The fifth electron miniband of a nonpolar GaN/AlGaN superlattice with ten layers in 12.9 nm

At zero in-plane momentum, an electron's envelope u(z) has H = −(d/dz) p (d/dz) + V, with p = (38.1/m) meV nm² for a relative mass m. These model layers repeat without end:

layer | material | d (nm) | V (meV) | m
1 | Al0.25Ga0.75N | 0.5 | 400 | 0.23
2 | GaN | 1 | 0 | 0.2
3 | Al0.25Ga0.75N | 1 | 400 | 0.23
4 | GaN | 2 | 0 | 0.2
5 | Al0.25Ga0.75N | 1 | 400 | 0.23
6 | GaN | 1.2 | 0 | 0.2
7 | Al0.25Ga0.75N | 1.5 | 400 | 0.23
8 | GaN | 2 | 0 | 0.2
9 | Al0.25Ga0.75N | 1.2 | 400 | 0.23
10 | GaN | 1.5 | 0 | 0.2

Enclose miniband 5 for all Bloch vectors, in meV.

All bounds are rounded outwards (lower ones down, upper ones up). Widths, gaps and percentages come from the printed bounds.

A free (Neumann) cut lets u jump, so it can only lower the levels. A hard (Dirichlet) one forces u = 0, and can only raise them. Neither leaves any dependence on the Bloch vector. Cutting all ten interfaces leaves boxes with levels V + p(jπ/d)², from j = 0 if free and j = 1 if hard. Here p ≈ 165.652, 190.50, 165.652, 190.50, 165.652, 190.50, 165.652, 190.50, 165.652, 190.50 and pπ²/d² ≈ 6539.7, 1880.2, 1634.9, 470.04, 1634.9, 1305.7, 726.63, 470.04, 1135.4, 835.63. Rounded outwards, the free levels start 0, 0, 0, 0, 0, 400 and the hard ones 471, 471, 836, 1127, 1306, 1536.

Cutting through the middles of layers 1, 3, 5, 7 and 9 leaves five wells.

between layers | lowest free levels ≥ | lowest hard levels ≤
1 and 3 | 154.7, 888.5 | 613.7, 2457.1
3 and 5 | 104.5, 434.3 | 214.5, 860.5
5 and 7 | 174.5, 629.5 | 356.5, 1377.7
7 and 9 | 118.5, 428.9 | 189.0, 746.6
9 and 1 | 118.1, 585.8 | 351.1, 1396.7

Sorted, these put miniband 5 in [174.5, 613.7] and miniband 6 above 428.9, which doesn't separate them.

Each level is certified by a count. A layer's solution with end values u and w gives ⟨H − E⟩ = a(u² + w²) − 2buw, where q = √(|E − V|/p), a = pq cot qd and b = pq/sin qd (hyperbolic if E < V). Adding these forms gives an exact Schur complement, a cyclic matrix in which neighbouring interfaces couple by −b (the last by +b if u is antiperiodic). So the levels below E number Σ ⌊qd/π⌋, over layers with E > V, plus that matrix's negative pivots (Wittrick–Williams).

By Floquet theory the bottom of miniband 5 is the fifth periodic level. At E = 353.8, with p and q unrounded in the later columns:

layer | E − V | q | qd | a | b
1 | −46.2 | 0.5281 | 0.264 | 338.96879 | 327.48544
2 | 353.8 | 1.3628 | 1.363 | 54.79156 | 265.33190
3 | −46.2 | 0.5281 | 0.528 | 180.77324 | 158.19555
4 | 353.8 | 1.3628 | 2.726 | −587.65239 | 642.44395
5 | −46.2 | 0.5281 | 0.528 | 180.77324 | 158.19555
6 | 353.8 | 1.3628 | 1.635 | −16.78421 | 260.15497
7 | −46.2 | 0.5281 | 0.792 | 132.62275 | 99.67780
8 | 353.8 | 1.3628 | 2.726 | −587.65239 | 642.44395
9 | −46.2 | 0.5281 | 0.634 | 156.04689 | 129.21881
10 | 353.8 | 1.3628 | 2.044 | −132.98703 | 291.69239

From the interface before layer 1, the diagonal is 205.98176, 393.76035, 235.56480, −406.87915, −406.87915, 163.98903, 115.83854, −455.02964, −431.60550, 23.05986 and the corner entry −291.69239. These rounded entries have pivots 206, −127, 790, −439, 534, 117, −462, −434, 520, 0.0011, of the same signs as the exact ones, so the count is 0 + 4 = 4 and the bottom is above 353.8.

The top of miniband 5 is the fifth antiperiodic level. At E = 365.3:

layer | E − V | q | qd | a | b
1 | −34.7 | 0.4577 | 0.229 | 337.07 | 328.43
2 | 365.3 | 1.3848 | 1.385 | 49.65 | 268.43
3 | −34.7 | 0.4577 | 0.458 | 177.06 | 160.01
4 | 365.3 | 1.3848 | 2.770 | −676.01 | 725.66
5 | −34.7 | 0.4577 | 0.458 | 177.06 | 160.01
6 | 365.3 | 1.3848 | 1.662 | −24.05 | 264.89
7 | −34.7 | 0.4577 | 0.687 | 127.26 | 102.21
8 | 365.3 | 1.3848 | 2.770 | −676.01 | 725.66
9 | −34.7 | 0.4577 | 0.549 | 151.65 | 131.34
10 | 365.3 | 1.3848 | 2.077 | −146.30 | 301.65

From the interface before layer 1, the diagonal is 190.77, 386.72, 226.71, −498.95, −498.95, 153.01, 103.21, −548.75, −524.36, 5.35 and the corner entry 301.65. These rounded entries have pivots 191, −179, 630, −540, 477, 99.3, −603, −531, 467, −0.19, of the same signs as the exact ones, so the count is 0 + 5 = 5 and the top is below 365.3.

Bisecting on the same count gives the levels for each choice of cut:

cut at | bottom ≥ | top ≤ | excess over the last row's width | time
every interface | 0 | 1306 | 1.1×10⁴% | –
every barrier | 174.5 | 613.7 | 3729% | 0.97 s
middle of layer 1 only | 267 | 417 | 1208% | 0.1 s on average
middle of layer 2 only | 314 | 510 | 1609% | –
middle of layer 3 only | 311 | 422 | 868% | –
middle of layer 4 only | 277 | 508 | 1914% | –
middle of layer 5 only | 344.9 | 366.3 | 87% | –
middle of layer 6 only | 263 | 507 | 2027% | –
middle of layer 7 only | 353.42 | 365.69 | 7.0% | –
middle of layer 8 only | 263 | 506 | 2019% | –
middle of layer 9 only | 339.4 | 390.4 | 345% | –
middle of layer 10 only | 261 | 493 | 1923% | –
no cut | 353.80 | 365.27 | – | 83 ms

The free cut in layer 1 loses about 87 at the bottom. Adding γu² just after it and subtracting γu² just before it changes nothing in the uncut crystal, but makes the bound 325.11 at γ = 280, 353.80 at γ = 560 and 323.43 at γ = 1100 meV nm. These γ are chosen from the uncut crystal's edge state, as about half, once and twice its p(du/dz)/u ≈ 560 there.

With no cut, the bottom is also at most 353.81 and the top at least 365.26, so the width lies in [11.45, 11.47]. Miniband 4 ends in [260.34, 260.35], so the gap below lies in [93.45, 93.47]. Miniband 6 starts in [509.96, 509.97], so the gap above lies in [144.69, 144.71].